XY triangular-lattice fragment of six spins with a uniform cavity mode

With Pauli matrices X, Y, Z, and no cut-off on the quanta, whose energy is the unit,
H = h + a†a + gV(a + a†), g = 0.3,
h = −0.25(X₁X₂ + Y₁Y₂ + X₁X₆ + Y₁Y₆ + X₂X₃ + Y₂Y₃ + X₂X₅ + Y₂Y₅ + X₂X₆ + Y₂Y₆ + X₃X₄ + Y₃Y₄ + X₃X₅ + Y₃Y₅ + X₄X₅ + Y₄Y₅),
V = X₁ + X₂ + X₃ + X₄ + X₅ + X₆.
Enclose the lowest energy E.

Bounds are rounded outwards (lower ones down, upper ones up). Gaps come from the printed numbers.

h has the lowest level −2.539. With |A|² = A†A, dropping |a + gV|² leaves h − 0.09V² ≥ −5.376, where
V² = 6 + 2(X₁X₂ + X₁X₃ + X₁X₄ + X₁X₅ + X₁X₆ + X₂X₃ + X₂X₄ + X₂X₅ + X₂X₆ + X₃X₄ + X₃X₅ + X₃X₆ + X₄X₅ + X₄X₆ + X₅X₆).
The bound ignores the commutators
C = [h, V] = 0.5i(Y₁Z₂ + Z₁Y₂ + Y₁Z₆ + Z₁Y₆ + Y₂Z₃ + Z₂Y₃ + Y₂Z₅ + Z₂Y₅ + Y₂Z₆ + Z₂Y₆ + Y₃Z₄ + Z₃Y₄ + Y₃Z₅ + Z₃Y₅ + Y₄Z₅ + Z₄Y₅),
D = [V, C] = 2(Y₁Y₂ − Z₁Z₂ + Y₁Y₆ − Z₁Z₆ + Y₂Y₃ − Z₂Z₃ + Y₂Y₅ − Z₂Z₅ + Y₂Y₆ − Z₂Z₆ + Y₃Y₄ − Z₃Z₄ + Y₃Y₅ − Z₃Z₅ + Y₄Y₅ − Z₄Z₅),
C†C = 4 + 0.5(X₁X₂ + Y₁Y₂ + Z₁Z₂ + Y₁Y₃ + Z₁Z₃ + Y₁Y₅ + Z₁Z₅ + X₁X₆ + Y₁Y₆ + Z₁Z₆ + X₂X₃ + Y₂Y₃ + Z₂Z₃ + X₂X₅ + Y₂Y₅ + Z₂Z₅ + X₂X₆ + Y₂Y₆ + Z₂Z₆ + X₃X₄ + Y₃Y₄ + Z₃Z₄ + X₃X₅ + Y₃Y₆ + Z₃Z₆ + X₄X₅ + Y₄Y₅ + Z₄Z₅ + Y₅Y₆ + Z₅Z₆) + Y₂Y₄ + Z₂Z₄ + Y₃Y₅ + Z₃Z₅ + 0.5(Y₁Z₂Y₃Z₄ + Y₁Z₂Z₃Y₄ + Z₁Y₂Y₃Z₄ + Z₁Y₂Z₃Y₄ + Y₁Z₂Y₃Z₅ + Y₁Z₂Z₃Y₅ + Z₁Y₂Y₃Z₅ + Z₁Y₂Z₃Y₅ + Y₁Y₂Z₃Z₆ + Y₁Z₂Y₃Z₆ + Z₁Y₂Z₃Y₆ + Z₁Z₂Y₃Y₆ + Y₁Z₂Y₄Z₅ + Y₁Z₂Z₄Y₅ + Z₁Y₂Y₄Z₅ + Z₁Y₂Z₄Y₅ + Y₁Y₂Z₅Z₆ + Y₁Z₂Y₅Z₆ + Z₁Y₂Z₅Y₆ + Z₁Z₂Y₅Y₆ + Y₁Y₃Z₄Z₆ + Y₁Z₃Y₄Z₆ + Z₁Y₃Z₄Y₆ + Z₁Z₃Y₄Y₆ + Y₁Y₃Z₅Z₆ + Y₁Z₃Y₅Z₆ + Z₁Y₃Z₅Y₆ + Z₁Z₃Y₅Y₆ + Y₁Y₄Z₅Z₆ + Y₁Z₄Y₅Z₆ + Z₁Y₄Z₅Y₆ + Z₁Z₄Y₅Y₆ + Y₂Y₃Z₄Z₅ + Y₂Z₃Z₄Y₅ + Z₂Y₃Y₄Z₅ + Z₂Z₃Y₄Y₅ + Y₂Y₃Z₄Z₆ + Y₂Z₃Y₄Z₆ + Z₂Y₃Z₄Y₆ + Z₂Z₃Y₄Y₆ + Y₂Y₃Z₅Z₆ + Y₂Z₃Y₅Z₆ + Z₂Y₃Z₅Y₆ + Z₂Z₃Y₅Y₆ + Y₂Y₄Z₅Z₆ + Y₂Z₄Y₅Z₆ + Z₂Y₄Z₅Y₆ + Z₂Z₄Y₅Y₆) + Y₂Z₃Y₄Z₅ + Z₂Y₃Z₄Y₅.

Eigenstates have ⟨[H, Va]⟩ = ⟨(C − V)a − gV²⟩ = 0. Adding cg times this and its adjoint turns the square into |a + g(1 − c)V − gcC|², and leaves h − g²[(1 + c²)V² − c(1 − c)D + c²C†C]. Its lowest level, a lower bound on E for any c, is at least −5.370 at c = 0.02, −5.368 at 0.03, −5.367 at 0.05, −5.379 at 0.1 and −5.414 at 0.15 (near the best of eleven values tried, 30 ms in all). For c = 0.05 the operator is
h − 0.090225V² + 0.004275D − 0.000225C†C.

The adiabatic bound works with the coordinate q = (a + a†)/2 instead. The zero-point energy of an oscillator of frequency κ gives a†a ≥ (1 − κ²)q² − (1 − κ)/2, and what is left can be minimized at each q. The lowest level of h + 0.6qV is concave in q, so it lies above its chords, and its slope is at most 3.6 in size. At q = 0, ±0.4, …, ±2.4 it is at least −2.54, −3.67, −5.038, −6.441, −7.858, −9.283, −10.711. With κ = 0.1 the worst piece is −2.158 − 3.5625q + 0.99q² − 0.45, at q ≈ 1.799, so E ≥ −5.813. A finer and wider grid gives −5.812 at κ = 0.1, and a coherent state at q = 1.8 gives E ≤ −5.329.

Ritz gives −3.600 with 1 quantum, −4.273 with 2, −4.966 with 4, −5.313 with 8 and −5.3338928 with 16. From below, E ≥ x if every 64×64 pivot Fₙ = h + n − x − (n + 1)g²VFₙ₊₁⁻¹V is positive, where a completed square shows Fₙ ≥ n/2 for large n. With that and Ritz at 31 quanta, E is in [−5.3338935, −5.3338934] (0.2 s). Relative to the shift from h's level (≈ 2.79) the gaps are 1.5% (square), 1.2% (commutator) and 17% (adiabatic).

uncertified means | h | V² | D | C†C
lowest level at c = 0 | −2.24 | 34.81 | 4.53 | 6.25
at c = 0.05 | −2.23 | 34.98 | 4.17 | 6.38
Ritz state, with ⟨a†a⟩ ≈ 3.2 | −2.17 | 35.40 | 3.00 | 7.98

As g varies, with the lower bounds on the left:
g | square | commutator (c) | adiabatic (κ) | E | coherent state
0.075 | −2.673 | −2.667 (0.15) | −2.838 (0.65) | [−2.647, −2.646] | −2.569
0.15 | −3.136 | −3.123 (0.1) | −3.451 (0.3) | [−3.071, −3.070] | −3.030
0.225 | −4.030 | −4.019 (0.05) | −4.425 (0.15) | [−3.970, −3.969] | −3.958
0.3 | −5.376 | −5.367 (0.05) | −5.812 (0.1) | [−5.334, −5.333] | −5.329
0.45 | −9.359 | −9.354 (0.02) | −9.829 (0.05) | [−9.337, −9.336] | −9.335
0.6 | −15.001 | −14.998 (0.01) | −15.487 (0) | [−14.988, −14.987] | −14.977